LiH₂³⁺ as an unsymmetric line: a lower bound from the local energy of a Jastrow function, built term by term from a shortlist

Two electrons move around these fixed nuclei, with positions (x, y, z) in bohr:
  1: charge 3 at (0, 0, 0.02)
  2: charge 1 at (0, 0, 1.22)
  3: charge 1 at (0, 0, −1.66)
E is the ground-state energy. In atomic units, without the constant repulsion between the nuclei, H = −∇²/2 + V, where ∇ acts on the coordinates of both electrons, u is the distance between them, and V is 1/u plus the sum over electrons and nuclei of −(charge)/(distance). Write Δ for ∇².
A variational calculation with many Gaussians gives −10.149, a little above E (computed). The task is to prove a lower bound without a basis set.

Terms that are alike share a coefficient, and are written as sums:
  Σ is over all the nuclei
  Σ_A is over nucleus 1
  Σ_B is over nucleus 2
  Σ_C is over nucleus 3
  Σ_K is over the pair (1, 2), 1.2 apart
  Σ_M is over the pair (2, 3), 2.9 apart
  Σ_T is over the triple (1, 2, 3)
Inside a sum, a, b and d are an electron's distances from the first, second and third nucleus. So |∇a| = 1 and Δa = 2/a, and c = ∇a·∇b is the cosine of the angle between the directions to the two nuclei. Also r² = x² + y² + z². A term for one electron stands for its sum over both.
Terms for both electrons depend on u and, inside a sum, on the electrons' distances a₁ and a₂ from the nucleus, on Hylleraas's coordinates s = a₁ + a₂ and t = a₁ − a₂, and on the scalar product h of their positions measured from it. In those terms p = a₁a₂, and c is instead h/p, the cosine of the angle between the electrons. Then
  |∇s|² = 2, |∇t|² = 2, |∇u|² = 2, |∇h|² = (s² + t²)/2, ∇s·∇t = 0, ∇s·∇u = s(1 − c)/u, ∇s·∇h = sc, ∇t·∇u = t(1 + c)/u, ∇t·∇h = −tc, ∇u·∇h = −u, Δs = 2s/p, Δt = −2t/p, Δu = 4/u, Δh = 0.

The local energy of φ = exp(−S) is
  W = Hφ/φ = V + ΔS/2 − |∇S|²/2.
For any state ψ, integration by parts gives ⟨ψ|H − W|ψ⟩ = ∫|∇ψ − ψ∇φ/φ|²/2 ≥ 0, so E ≥ inf W (Barta's inequality). Here S must be finite inside the region. It may have cusps, but no kink across a surface, which would add a delta function to W. W is concave in the coefficients of S, so optimizing them is a convex problem with one constraint for each configuration, and only a few constraints are active. Adding a multiple of f to S changes W at the rate Δf/2 − ∇S·∇f. It can raise the best bound by at most its coefficient times the sum of these rates, weighted by the active constraints' Lagrange multipliers. Limits are for ε → 0⁺. Where W diverges, the constraint is that its leading coefficient is not negative, and the rates are those of that coefficient. The rates use the printed coefficients. Multipliers and optimized values are only computed. The multipliers add up to 1, apart from those where W diverges, and negligible ones are left out. “Proved” means that W ≥ the bound was verified for all configurations by interval arithmetic on boxes, with 1/r as a coordinate far away, and with each pole bounded through its coefficient. In six dimensions that is costly, so only the last S is proved. To keep it affordable, the optimization holds the coefficient of each pole at a nucleus above 0.036, and that of 1/u above 0.15. The proved bound is rounded down, and the gaps and the final percentage come from the printed energies.

Start with S = α Σ_A(a) + β Σ_B(a) + γ Σ_C(a), a product of orbitals on all the nuclei. W's poles at the nuclei must not be negative, so α ≥ 3, β ≥ 1 and γ ≥ 1. But far away all the ∇a are parallel, so |∇S|² tends to at least 50, and the best bound is only −25. S needs each cusp only near its own nucleus.

The first new term comes from a scan of logarithms and reciprocals of sums over the nuclei, with constants sized from the charges and the variational calculation. Every candidate in turn is added, with all the coefficients roughly optimized, and one is picked by how much of the gap to the computed E it closes, with a penalty for its length. The other candidates shown are sampled afterwards, favouring those that gain, but leaving out any that beat it or nearly tie.

Round 1. About 170 candidates are tried for a term δf, including these:
  f = 1/Σ(1/(1 + a)), for which, with m for the sum, ∇m = Σ((−1/(1 + a)²)∇a), Δm = Σ(2/(1 + a)³ − 2/(a(1 + a)²)) and Δf = 2|∇m|²/m³ − Δm/m².
  f = ln(Σ_A(exp(−6a)) + 2 Σ_B(exp(−6a)) + Σ_C(exp(−6a))).
  f = ln(Σ(1/(2 + a))), for which, with m for the sum, ∇m = Σ((−1/(2 + a)²)∇a), Δm = Σ(2/(2 + a)³ − 2/(a(2 + a)²)) and Δf = Δm/m − |∇m|²/m².
  f = ln(5 Σ_A(exp(−1.5a)) + Σ_B(exp(−1.5a)) + Σ_C(exp(−1.5a))).
With all the coefficients optimized again:
  f | best δ | bound
  1/Σ(1/(1 + a)) | 4.7 | −11.4
  ln(Σ_A(exp(−6a)) + 2 Σ_B(exp(−6a)) + Σ_C(exp(−6a))) | −0.15 | −12.8
  ln(Σ(1/(2 + a))) | −7.7 | −11.9
  ln(5 Σ_A(exp(−1.5a)) + Σ_B(exp(−1.5a)) + Σ_C(exp(−1.5a))) | −1.6 | −11.0
Keep ln(5 Σ_A(exp(−1.5a)) + Σ_B(exp(−1.5a)) + Σ_C(exp(−1.5a))), so that S = α Σ_A(a) + β Σ_B(a) + γ Σ_C(a) + δ ln(5 Σ_A(exp(−1.5a)) + Σ_B(exp(−1.5a)) + Σ_C(exp(−1.5a))).
Refined further, the optimum has δ ≈ −1.67, γ ≈ −0.0984, β ≈ −0.0933 and α ≈ 0.651, and before rounding gives inf W ≈ −11.06 (computed), which leaves a gap of 0.91 to the computed E.
At the optimum, the active constraints are:
  (1) electron 1 at (−0.38, 0, 0.37), 0.52 from nucleus 1; electron 2 at (0.5, 0, −0.39), 0.65 from nucleus 1; u ≈ 1.2: multiplier 1
  (2) electron 1 at (ε, 0, 0.02), on nucleus 1; electron 2 at (8.6, 0, −1.6), 8.6 from nucleus 3; u ≈ 8.8: εW → α − 1.43δ − 3 (to three digits), multiplier 2.2

Later terms often gain nothing until others are there, so a larger search, which is not shown, first makes a shortlist. From about 260 simple terms, sized in the same way, it adds many to S, picking each to reduce the mean square of W's shortfall below a goal near the computed E. It then drops the least useful of them until nine are left, and repeats the adding and dropping twice more.
The later rounds go back to the S of round 1, and only decide in what order to add these terms, and when to stop. Each optimizes roughly with every unused one, then fully with the three that look best, and keeps the best of those. Their pairs are tried too, and the best pair is kept instead if it does clearly better and none of the three gains much alone. Only then are the pairs shown, without near-ties. A few other terms are drawn at random for comparison. They are never kept, and are left out if they nearly tie with the best of the three, or beat it.

Round 2. The shortlist has nine candidates for a term ηf, and these look best:
  f = Σ(u/(2 + s)), Δf = Σ(4/(u(2 + s)) − 2s(1 − c)/(u(2 + s)²) − 2su/(p(2 + s)²) + 4u/(2 + s)³).
  f = u/(1 + u), Δf = 4/(u(1 + u)) − 8/(1 + u)² + 4u/(1 + u)³.
  f = Σ(u/(0.5 + s)), Δf = Σ(4/(u(0.5 + s)) − 2s(1 − c)/(u(0.5 + s)²) − 2su/(p(0.5 + s)²) + 4u/(0.5 + s)³).
Others, for comparison:
  f = ln(5 Σ_A(exp(−3a)) + Σ_B(exp(−3a)) + Σ_C(exp(−3a))).
  f = ln(Σ_A(exp(−3a)) + Σ_B(exp(−3a)) + 5 Σ_C(exp(−3a))).
With all the coefficients optimized again:
  f | rates at (1), (2) | weighted sum | best η | bound
  Σ(u/(2 + s)) | −2.7, −0.076 | −2.9 | −0.14 | −10.82
  u/(1 + u) | −1.0, 0 | −1 | −0.43 | −10.74
  Σ(u/(0.5 + s)) | −3.9, −0.10 | −4.1 | −0.091 | −10.83
  ln(5 Σ_A(exp(−3a)) + Σ_B(exp(−3a)) + Σ_C(exp(−3a))) | 6.9, −3.0 | 0.3 | 0.21 | −11.01
  ln(Σ_A(exp(−3a)) + Σ_B(exp(−3a)) + 5 Σ_C(exp(−3a))) | 6.7, −2.8 | 0.54 | no gain (meaning under about 1% of what is left to gain)
Keep u/(1 + u), so that S = α Σ_A(a) + β Σ_B(a) + γ Σ_C(a) + δ ln(5 Σ_A(exp(−1.5a)) + Σ_B(exp(−1.5a)) + Σ_C(exp(−1.5a))) + ηu/(1 + u).
Refined further, the optimum has η ≈ −0.425, δ ≈ −1.62, γ ≈ −0.133, β ≈ −0.134 and α ≈ 0.729, and before rounding gives inf W ≈ −10.74 (computed), which leaves a gap of 0.59.
At the optimum, the active constraints are:
  (1) electron 1 at (0.15, 0, −0.07), 0.17 from nucleus 1; electron 2 at (1.13, 0, −0.45), 1.2 from nucleus 1; u ≈ 1.1: multiplier 0.37
  (2) electron 1 at (0.13, 0, 0.15), 0.18 from nucleus 1; electron 2 at (1.13, 0, 0.56), 1.3 from nuclei 1 and 2; u ≈ 1.1: multiplier 0.33
  (3) electron 1 at (0, 0, 0.54), 0.52 from nucleus 1; electron 2 at (0, 0, −0.58), 0.60 from nucleus 1; u ≈ 1.1: multiplier 0.3
  (4) electron 1 at (0.08, 0, 0.52), 0.51 from nucleus 1; electron 2 at (0.08 + 0.1ε, −0.2ε, 0.52 + ε), 0.51 from nucleus 1; u → 0: εW → 1.95η + 0.976 (to three digits), multiplier 0.047

Round 3. The shortlist has eight candidates for a term ζf, and these look best:
  f = Σ_A(t²/(0.5 + u)), Δf = Σ_A(4/(0.5 + u) − 4t²/(p(0.5 + u)) − 4t²(2 + c)/(u(0.5 + u)²) + 4t²/(0.5 + u)³).
  f = Σ_K(a/(1 + b)), Δf = Σ_K(2/(a(1 + b)) − 2a/(b(1 + b)²) − 2c/(1 + b)² + 2a/(1 + b)³).
  f = Σ(h²/(0.5 + s)⁴), Δf = Σ((s² + t²)/(0.5 + s)⁴ − 8h²s/(p(0.5 + s)⁵) − 16hsc/(0.5 + s)⁵ + 40h²/(0.5 + s)⁶).
Others, for comparison:
  f = Σ_K(b/(0.5 + a)), Δf = Σ_K(2/(b(0.5 + a)) − 2b/(a(0.5 + a)²) − 2c/(0.5 + a)² + 2b/(0.5 + a)³).
  f = Σ_C(ln(1 + a)), Δf = Σ_C(2/(a(1 + a)) − 1/(1 + a)²).
  f = Σ_B(1/((0.2 + a₁²)(0.2 + a₂²))).
With all the coefficients optimized again:
  f | rates at (1), (2), (3), (4) | weighted sum | best ζ | bound
  Σ_A(t²/(0.5 + u)) | −7.0, −6.5, 1.2, 0 | −4.4 | −0.024 | −10.67
  Σ_K(a/(1 + b)) | 0.62, 0.60, −0.83, 0 | 0.18 | 0.31 | −10.71
  Σ(h²/(0.5 + s)⁴) | −0.23, −0.16, −0.22, 0 | −0.20 | −0.33 | −10.70
  Σ_K(b/(0.5 + a)) | −5.8, 3.5, 5.8, 0 | 0.75 | no gain
  Σ_C(ln(1 + a)) | 0.459, −1.16, 0.940, 0 | 0.069 | 0.19 | −10.73
  Σ_B(1/((0.2 + a₁²)(0.2 + a₂²))) | 0.65, 0.038, −1.0, 0 | −0.047 | no gain
Keep Σ_A(t²/(0.5 + u)), so that S = α Σ_A(a) + β Σ_B(a) + γ Σ_C(a) + δ ln(5 Σ_A(exp(−1.5a)) + Σ_B(exp(−1.5a)) + Σ_C(exp(−1.5a))) + ηu/(1 + u) + ζ Σ_A(t²/(0.5 + u)).
Refined further, the optimum has ζ ≈ −0.0237, η ≈ −0.425, δ ≈ −1.9, γ ≈ −0.133, β ≈ −0.131 and α ≈ 0.312, and before rounding gives inf W ≈ −10.67 (computed), which leaves a gap of 0.52.
At the optimum, the active constraints are:
  (1) electron 1 at (−0.29, 0, 0.44), 0.51 from nucleus 1; electron 2 at (0.37, 0, −0.49), 0.63 from nucleus 1; u ≈ 1.1: multiplier 0.54
  (2) electron 1 at (−0.04, 0, 0.32), 0.30 from nucleus 1; electron 2 at (1.45, 0, −0.23), 1.5 from nucleus 1; u ≈ 1.6: multiplier 0.25
  (3) electron 1 at (−0.01, 0, −0.27), 0.29 from nucleus 1; electron 2 at (1.57, 0, −0.08), 1.6 from nucleus 1; u ≈ 1.6: multiplier 0.21
  (4) electron 1 at (0.08, 0, 0.52), 0.51 from nucleus 1; electron 2 at (0.08 + 0.1ε, −0.2ε, 0.52 + ε), 0.51 from nucleus 1; u → 0: εW → 1.95η + 0.976 (to three digits), multiplier 0.37
  (5) electron 1 at (ε², 0, 0.02), on nucleus 1; electron 2 at (0.9ε, 0, 0.02 − 0.5ε), on nucleus 1; u → 0: ε²W → α − 1.43δ − 3 (to three digits), multiplier 1.7

Round 4. The shortlist has seven candidates for a term κf, and these look best:
  f = Σ(ln(0.5 + s)), Δf = Σ(2s/(p(0.5 + s)) − 2/(0.5 + s)²).
  f = Σ(u/(2 + s)).
  f = Σ_T(abd/(a + b + d)³).
Another, for comparison:
  f = ln(0.5 Σ_A(exp(−3a)) + Σ_B(exp(−3a)) + Σ_C(exp(−3a))).
With all the coefficients optimized again:
  f | rates at (1), (2), (3), (4), (5) | weighted sum | best κ | bound
  Σ(ln(0.5 + s)) | −1.2, −1.1, −1.5, 0, 2.0 | 2.2 | 0.12 | −10.52
  Σ(u/(2 + s)) | −2.5, −1.6, −0.92, 1.5, 0 | −1.4 | −0.12 | −10.57
  Σ_T(abd/(a + b + d)³) | −0.081, −0.038, −0.054, 0, 0.084 | 0.078 | 2.7 | −10.53
  ln(0.5 Σ_A(exp(−3a)) + Σ_B(exp(−3a)) + Σ_C(exp(−3a))) | 4.9, 5.8, 6.1, 0, −2.8 | 0.62 | 0.048 | −10.64
Keep Σ(ln(0.5 + s)), so that S = α Σ_A(a) + β Σ_B(a) + γ Σ_C(a) + δ ln(5 Σ_A(exp(−1.5a)) + Σ_B(exp(−1.5a)) + Σ_C(exp(−1.5a))) + ηu/(1 + u) + ζ Σ_A(t²/(0.5 + u)) + κ Σ(ln(0.5 + s)).
Refined further, the optimum has κ ≈ 0.116, ζ ≈ −0.116, η ≈ −0.425, δ ≈ −1.36, γ ≈ −0.0622, β ≈ −0.0719 and α ≈ 0.862, and before rounding gives inf W ≈ −10.52 (computed), which leaves a gap of 0.37.
At the optimum, the active constraints are:
  (1) electron 1 at (0.18, 0, −0.17), 0.26 from nucleus 1; electron 2 at (−0.6, 0, 0.62), 0.85 from nuclei 1 and 2; u ≈ 1.1: multiplier 0.63
  (2) electron 1 at (−0.17, 0, 0.22), 0.26 from nucleus 1; electron 2 at (0.94, 0, −0.45), 1.1 from nucleus 1; u ≈ 1.3: multiplier 0.37
  (3) electron 1 at (0.08, 0, 0.52), 0.51 from nucleus 1; electron 2 at (0.08 + 0.1ε, −0.2ε, 0.52 + ε), 0.51 from nucleus 1; u → 0: εW → 1.95η + 0.976 (to three digits), multiplier 0.49
  (4) electron 1 at (ε, 0, 0.02), on nucleus 1; electron 2 at (0.023 + ε, 0, 0.03), 0.025 from nucleus 1; u ≈ 0.025: εW → α − 1.43δ − 0.0955ζ + 1.9κ − 3 (to three digits), multiplier 0.45
  (5) electron 1 at (ε, 0, 1.22), on nucleus 2; electron 2 at (0.9/ε, 0, −0.3/ε), far away: εW → β − 0.815δ − 1 (to three digits), multiplier 0.053

Round 5. The shortlist has six candidates for a term νf, and these look best:
  f = Σ(u/(2 + s)).
  f = Σ(h/(1 + s)²), Δf = Σ(−4hs/(p(1 + s)³) − 4sc/(1 + s)³ + 12h/(1 + s)⁴).
  f = Σ(u/(0.5 + s)).
Others, for comparison:
  f = Σ_K(ln(0.5 + ab)), Δf = Σ_K(2a/(b(0.5 + ab)) + 2b/(a(0.5 + ab)) + 2c/(0.5 + ab) − a²/(0.5 + ab)² − b²/(0.5 + ab)² − 2abc/(0.5 + ab)²).
  f = Σ_A(1/(1 + s)), Δf = Σ_A(4/(1 + s)³ − 2s/(p(1 + s)²)).
  f = ln(0.2 Σ_A(exp(−1.5a)) + Σ_B(exp(−1.5a)) + Σ_C(exp(−1.5a))).
  f = ln(0.5 Σ_A(exp(−1.5a)) + Σ_B(exp(−1.5a)) + Σ_C(exp(−1.5a))).
With all the coefficients optimized again:
  f | rates at (1), (2), (3), (4), (5) | weighted sum | best ν | bound
  Σ(u/(2 + s)) | −2.6, −2.6, 1.5, −0.0061, 0 | −1.9 | −0.089 | −10.40
  Σ(h/(1 + s)²) | 1.1, 1.1, 0, 0, 0 | 1.1 | 0.11 | −10.42
  Σ(u/(0.5 + s)) | −4.3, −4.0, 2.7, −0.091, 0 | −2.9 | −0.055 | −10.44
  Σ_K(ln(0.5 + ab)) | −0.51, −1.4, 0, 2.4, 2.4 | 0.37 | 0.034 | −10.51
  Σ_A(1/(1 + s)) | 0.28, 0.28, 0, −0.95, 0 | −0.15 | −0.31 | −10.48
  ln(0.2 Σ_A(exp(−1.5a)) + Σ_B(exp(−1.5a)) + Σ_C(exp(−1.5a))) | 0.020, 0.52, 0, −0.67, −1.4 | −0.17 | no gain
  ln(0.5 Σ_A(exp(−1.5a)) + Σ_B(exp(−1.5a)) + Σ_C(exp(−1.5a))) | 0.11, 0.90, 0, −1.0, −1.4 | −0.12 | no gain
Keep Σ(u/(2 + s)), so that S = α Σ_A(a) + β Σ_B(a) + γ Σ_C(a) + δ ln(5 Σ_A(exp(−1.5a)) + Σ_B(exp(−1.5a)) + Σ_C(exp(−1.5a))) + ηu/(1 + u) + ζ Σ_A(t²/(0.5 + u)) + κ Σ(ln(0.5 + s)) + ν Σ(u/(2 + s)).
Refined further, the optimum has ν ≈ −0.0905, κ ≈ 0.131, ζ ≈ −0.156, η ≈ −0.342, δ ≈ −1.31, γ ≈ −0.0252, β ≈ −0.0295 and α ≈ 0.906, and before rounding gives inf W ≈ −10.4 (computed), which leaves a gap of 0.25.
At the optimum, the active constraints are:
  (1) electron 1 at (0.22, 0.02, −0.12), 0.26 from nucleus 1; electron 2 at (0.54, 0, 0.56), 0.76 from nucleus 1; u ≈ 0.75: multiplier 0.62
  (2) electron 1 at (−0.07, 0.28, −0.07), 0.30 from nucleus 1; electron 2 at (0.67, 0, 0.49), 0.82 from nucleus 1; u ≈ 0.97: multiplier 0.38
  (3) electron 1 at (ε, 0, 1.22), on nucleus 2; electron 2 at (0.9/ε, 0, −0.3/ε), far away: εW → β − 0.815δ − 1 (to three digits), multiplier 0.092
  (4) electron 1 at (0.556ε, 0, 0.02 + 0.83ε), on nucleus 1; electron 2 at (0.557ε, 0, 0.02 + 0.831ε), on nucleus 1; u → 0: εW → 2α − 2.86δ + 1410η + 4κ + 1290ν + 701 (to three digits), multiplier 0.00032
  (5) electron 1 at (ε², 0, 0.02), on nucleus 1; electron 2 at (0.8ε, 0, 0.02 − 0.6ε), on nucleus 1; u → 0: ε²W → α − 1.43δ + 2κ − 3 (to three digits), multiplier 0.46

Round 6. The shortlist has five candidates for a term τf, and these look best:
  f = Σ(u/(0.5 + s)).
  f = Σ_K(a/(1 + b)).
  f = Σ(h/(1 + s)²).
Others, for comparison:
  f = Σ_K(ab/(0.5 + a + b)), Δf = Σ_K(2a/(b(0.5 + a + b)) + 2b/(a(0.5 + a + b)) + 2c/(0.5 + a + b) − 2a(2 + c)/(0.5 + a + b)² − 2b(2 + c)/(0.5 + a + b)² + 4ab(1 + c)/(0.5 + a + b)³).
  f = ln(Σ_A(exp(−3a)) + Σ_B(exp(−3a)) + 2 Σ_C(exp(−3a))).
With all the coefficients optimized again:
  f | rates at (1), (2), (3), (4), (5) | weighted sum | best τ | bound
  Σ(u/(0.5 + s)) | 0.44, −2.2, 0, 3700, 0 | 0.62 | 0.085 | −10.382
  Σ_K(a/(1 + b)) | −0.36, −0.52, −1.2, 0.91, 0.45 | −0.32 | −0.14 | −10.367
  Σ(h/(1 + s)²) | −0.45, 0.40, 0, 0, 0 | −0.13 | −0.16 | −10.386
  Σ_K(ab/(0.5 + a + b)) | −0.034, −0.44, 0.71, 1.4, 0.71 | 0.20 | 0.16 | −10.373
  ln(Σ_A(exp(−3a)) + Σ_B(exp(−3a)) + 2 Σ_C(exp(−3a))) | 1.1, 3.2, −2.9, −5.8, −2.9 | 0.30 | 0.025 | −10.396
Keep Σ_K(a/(1 + b)), so that S = α Σ_A(a) + β Σ_B(a) + γ Σ_C(a) + δ ln(5 Σ_A(exp(−1.5a)) + Σ_B(exp(−1.5a)) + Σ_C(exp(−1.5a))) + ηu/(1 + u) + ζ Σ_A(t²/(0.5 + u)) + κ Σ(ln(0.5 + s)) + ν Σ(u/(2 + s)) + τ Σ_K(a/(1 + b)).
Refined further, the optimum has τ ≈ −0.141, ν ≈ −0.102, κ ≈ 0.139, ζ ≈ −0.17, η ≈ −0.332, δ ≈ −1.18, γ ≈ −0.0328, β ≈ −0.0347 and α ≈ 1.13, and before rounding gives inf W ≈ −10.367 (computed), which leaves a gap of 0.22.
At the optimum, the active constraints are:
  (1) electron 1 at (0.23, 0, −0.13), 0.27 from nucleus 1; electron 2 at (0.48, 0, 0.52), 0.69 from nucleus 1; u ≈ 0.70: multiplier 0.56
  (2) electron 1 at (0.05, 0.21, 0.23), 0.30 from nucleus 1; electron 2 at (0.69, 0, −0.42), 0.82 from nucleus 1; u ≈ 0.94: multiplier 0.25
  (3) electron 1 at (0.16, 0, −0.24), 0.31 from nucleus 1; electron 2 at (−0.01, 0, 1.88), 0.66 from nucleus 2; u ≈ 2.1: multiplier 0.14
  (4) electron 1 at (0.11, 0, 0.08), 0.13 from nucleus 1; electron 2 at (0.32, 0, 0.25), 0.39 from nucleus 1; u ≈ 0.27: multiplier 0.05
  (5) electron 1 at (0.556ε, 0, 0.02 + 0.83ε), on nucleus 1; electron 2 at (0.557ε, 0, 0.02 + 0.831ε), on nucleus 1; u → 0: εW → 2α − 2.86δ + 1410η + 4κ + 1290ν + 0.909τ + 701 (to three digits), multiplier 0.00014
  (6) electron 1 at (ε², 0, 0.02), on nucleus 1; electron 2 at (0.8ε, 0, 0.02 − 0.6ε), on nucleus 1; u → 0: ε²W → α − 1.43δ + 2κ + 0.455τ − 3 (to three digits), multiplier 0.34

Round 7. The shortlist has four candidates for a term ξf, and these look best:
  f = Σ(h/(1 + s)²).
  f = Σ_T(abd/(a + b + d)³).
  f = Σ(u/(0.5 + s)).
Others, for comparison:
  f = Σ_M(1/(0.5 + ab)), Δf = Σ_M(−2a/(b(0.5 + ab)²) − 2b/(a(0.5 + ab)²) − 2c/(0.5 + ab)² + 2a²/(0.5 + ab)³ + 2b²/(0.5 + ab)³ + 4abc/(0.5 + ab)³).
  f = Σ_K(ln(0.2 + ab)), Δf = Σ_K(2a/(b(0.2 + ab)) + 2b/(a(0.2 + ab)) + 2c/(0.2 + ab) − a²/(0.2 + ab)² − b²/(0.2 + ab)² − 2abc/(0.2 + ab)²).
With all the coefficients optimized again:
  f | rates at (1), (2), (3), (4), (5), (6) | weighted sum | best ξ | bound
  Σ(h/(1 + s)²) | −0.43, 0.13, 1.1, −1.4, 0, 0 | −0.12 | −0.14 | −10.360
  Σ_T(abd/(a + b + d)³) | −0.053, −0.068, −0.078, 0.19, 0.17, 0.084 | −0.020 | −1.6 | −10.347
  Σ(u/(0.5 + s)) | 0.46, −1.7, −2.7, 12, 3700, 0 | 0.57 | 0.11 | −10.342
  Σ_M(1/(0.5 + ab)) | 0.10, −0.032, 1.3, −0.28, 0, 0 | 0.22 | no gain
  Σ_K(ln(0.2 + ab)) | −2.3, −3.0, −6.1, 9.7, 12, 6.0 | −0.37 | −0.0099 | −10.365
Keep Σ(u/(0.5 + s)), so that S = α Σ_A(a) + β Σ_B(a) + γ Σ_C(a) + δ ln(5 Σ_A(exp(−1.5a)) + Σ_B(exp(−1.5a)) + Σ_C(exp(−1.5a))) + ηu/(1 + u) + ζ Σ_A(t²/(0.5 + u)) + κ Σ(ln(0.5 + s)) + ν Σ(u/(2 + s)) + τ Σ_K(a/(1 + b)) + ξ Σ(u/(0.5 + s)).
Refined further, the optimum has ξ ≈ 0.107, τ ≈ −0.165, ν ≈ −0.285, κ ≈ 0.137, ζ ≈ −0.171, η ≈ −0.344, δ ≈ −1.15, γ ≈ −0.0278, β ≈ −0.0248 and α ≈ 1.21, and before rounding gives inf W ≈ −10.343 (computed), which leaves a gap of 0.19.
At the optimum, the active constraints are:
  (1) electron 1 at (0.23, 0, −0.14), 0.28 from nucleus 1; electron 2 at (0.48, 0, 0.5), 0.68 from nucleus 1; u ≈ 0.69: multiplier 0.56
  (2) electron 1 at (0.19, 0, 0.23), 0.28 from nucleus 1; electron 2 at (0.57, 0, −0.44), 0.73 from nucleus 1; u ≈ 0.77: multiplier 0.28
  (3) electron 1 at (0.33, 0, −0.15), 0.37 from nucleus 1; electron 2 at (0.03, 0, 1.84), 0.62 from nucleus 2; u ≈ 2.0: multiplier 0.13
  (4) electron 1 at (0.31, 0, −0.11), 0.34 from nucleus 1; electron 2 at (−0.27, 0, 0.22), 0.34 from nucleus 1; u ≈ 0.67: multiplier 0.03
  (5) electron 1 at (ε, 0, 0.02), on nucleus 1; electron 2 at (0.03, 0, −0.13), 0.15 from nucleus 1; u ≈ 0.15: εW → α − 1.43δ − 0.469ζ + 1.53κ − 0.033ν + 0.455τ − 0.359ξ − 3 (to three digits), multiplier 0.61
  (6) electron 1 at (0.39, 0, −0.66), 0.78 from nucleus 1; electron 2 at (0.39 + 0.5ε, −0.9ε, 0.1ε − 0.66), 0.78 from nucleus 1; u → 0: εW → 1.93η + 1.34ν + 2.11ξ + 0.967 (to three digits), multiplier 0.2

Round 8. The shortlist has three candidates for a term θf:
  f = Σ(h/(1 + s)²).
  f = Σ_T(abd/(a + b + d)³).
  f = Σ(h²/(0.5 + s)⁴).
Others, for comparison:
  f = Σ_A(h/(1 + s)³), Δf = Σ_A(−6hs/(p(1 + s)⁴) − 6sc/(1 + s)⁴ + 24h/(1 + s)⁵).
  f = Σ_M(b/(0.1 + a)), Δf = Σ_M(2/(b(0.1 + a)) − 2b/(a(0.1 + a)²) − 2c/(0.1 + a)² + 2b/(0.1 + a)³).
With all the coefficients optimized again:
  f | rates at (1), (2), (3), (4), (5), (6) | weighted sum | best θ | bound
  Σ(h/(1 + s)²) | −0.42, −0.28, 0.75, 0.95, 0, 0 | −0.19 | −0.14 | −10.326
  Σ_T(abd/(a + b + d)³) | −0.058, −0.068, −0.095, −0.079, 0.084, 0 | −0.015 | −1.6 | −10.329
  Σ(h²/(0.5 + s)⁴) | 0.023, 0.045, −0.084, −0.21, 0, 0 | 0.0083 | no gain
  Σ_A(h/(1 + s)³) | −0.11, −0.051, 0.083, 0.55, 0, 0 | −0.049 | −0.15 | −10.338
  Σ_M(b/(0.1 + a)) | 1.7, −1.4, 14, 0.58, 0, 0 | 2.4 | no gain
Some pairs, as θf + ωg:
  f | g | best θ, ω | bound
  Σ(h/(1 + s)²) | Σ(h²/(0.5 + s)⁴) | −0.23, −0.16 | −10.304
  Σ_T(abd/(a + b + d)³) | Σ(h²/(0.5 + s)⁴) | −1.5, 0.041 | −10.329
  Σ(h/(1 + s)²) | Σ_T(abd/(a + b + d)³) | −0.29, −1.9 | −10.291
Keep Σ(h/(1 + s)²) and Σ_T(abd/(a + b + d)³), so that S = α Σ_A(a) + β Σ_B(a) + γ Σ_C(a) + δ ln(5 Σ_A(exp(−1.5a)) + Σ_B(exp(−1.5a)) + Σ_C(exp(−1.5a))) + ηu/(1 + u) + ζ Σ_A(t²/(0.5 + u)) + κ Σ(ln(0.5 + s)) + ν Σ(u/(2 + s)) + τ Σ_K(a/(1 + b)) + ξ Σ(u/(0.5 + s)) + θ Σ(h/(1 + s)²) + ω Σ_T(abd/(a + b + d)³).
Refined further, the optimum has ω ≈ −1.91, θ ≈ −0.288, ξ ≈ 0.0988, τ ≈ −0.191, ν ≈ −0.462, κ ≈ 0.198, ζ ≈ −0.182, η ≈ −0.201, δ ≈ −1.19, γ ≈ −0.0804, β ≈ −0.0671 and α ≈ 1.22, and before rounding gives inf W ≈ −10.291 (computed), which leaves a gap of 0.14.
At the optimum, the active constraints with the largest multipliers, apart from those where W diverges, are:
  (1) electron 1 at (0.3, 0, −0.03), 0.30 from nucleus 1; electron 2 at (0.44, 0, 0.46), 0.62 from nucleus 1; u ≈ 0.51: multiplier 0.455
  (2) electron 1 at (0.39, 0, 0.29), 0.47 from nucleus 1; electron 2 at (−0.63, 0, −0.48), 0.80 from nucleus 1; u ≈ 1.3: multiplier 0.18
  (3) electron 1 at (−0.1, 0, −0.18), 0.22 from nucleus 1; electron 2 at (0.24, 0, 0.42), 0.47 from nucleus 1; u ≈ 0.69: multiplier 0.14
  (4) electron 1 at (0.11, 0, −0.36), 0.40 from nucleus 1; electron 2 at (−0.04, 0, 1.89), 0.67 from nucleus 2; u ≈ 2.3: multiplier 0.13

Round 9. The shortlist has one candidate for a term σf:
  f = Σ(h²/(0.5 + s)⁴).
Others, for comparison:
  f = Σ(t⁴/(1 + s)⁴), Δf = Σ(24t²/(1 + s)⁴ − 8t⁴/(p(1 + s)⁴) − 8st⁴/(p(1 + s)⁵) + 40t⁴/(1 + s)⁶).
  f = ln(Σ_A(exp(−3a)) + Σ_B(exp(−3a)) + 0.03 Σ_C(exp(−3a))).
With all the coefficients optimized again:
  f | best σ | bound
  Σ(h²/(0.5 + s)⁴) | −0.18 | −10.271
  Σ(t⁴/(1 + s)⁴) | 0.065 | −10.289
  ln(Σ_A(exp(−3a)) + Σ_B(exp(−3a)) + 0.03 Σ_C(exp(−3a))) | 0.024 | −10.285
Keep Σ(h²/(0.5 + s)⁴), so that S = α Σ_A(a) + β Σ_B(a) + γ Σ_C(a) + δ ln(5 Σ_A(exp(−1.5a)) + Σ_B(exp(−1.5a)) + Σ_C(exp(−1.5a))) + ηu/(1 + u) + ζ Σ_A(t²/(0.5 + u)) + κ Σ(ln(0.5 + s)) + ν Σ(u/(2 + s)) + τ Σ_K(a/(1 + b)) + ξ Σ(u/(0.5 + s)) + θ Σ(h/(1 + s)²) + ω Σ_T(abd/(a + b + d)³) + σ Σ(h²/(0.5 + s)⁴).
Refined further, the optimum has σ ≈ −0.18, ω ≈ −1.59, θ ≈ −0.367, ξ ≈ 0.13, τ ≈ −0.203, ν ≈ −0.561, κ ≈ 0.184, ζ ≈ −0.16, η ≈ −0.166, δ ≈ −1.16, γ ≈ −0.083, β ≈ −0.0721 and α ≈ 1.28, and before rounding gives inf W ≈ −10.271 (computed), which leaves a gap of 0.12.

With the coefficients rounded one at a time, optimizing the rest again, and with room left for the interval arithmetic,
  S = 1.28 Σ_A(a) − 0.069 Σ_B(a) − 0.08 Σ_C(a) − 1.16 ln(5 Σ_A(exp(−1.5a)) + Σ_B(exp(−1.5a)) + Σ_C(exp(−1.5a))) − 0.163u/(1 + u) − 0.16 Σ_A(t²/(0.5 + u)) + 0.18 Σ(ln(0.5 + s)) − 0.565 Σ(u/(2 + s)) − 0.2 Σ_K(a/(1 + b)) + 0.13 Σ(u/(0.5 + s)) − 0.37 Σ(h/(1 + s)²) − 1.5 Σ_T(abd/(a + b + d)³) − 0.2 Σ(h²/(0.5 + s)⁴)
is proved to give E ≥ −10.29. Without the electrons' repulsion the energy would be −11.868 (computed), so the bound recovers about 92% of what the repulsion adds.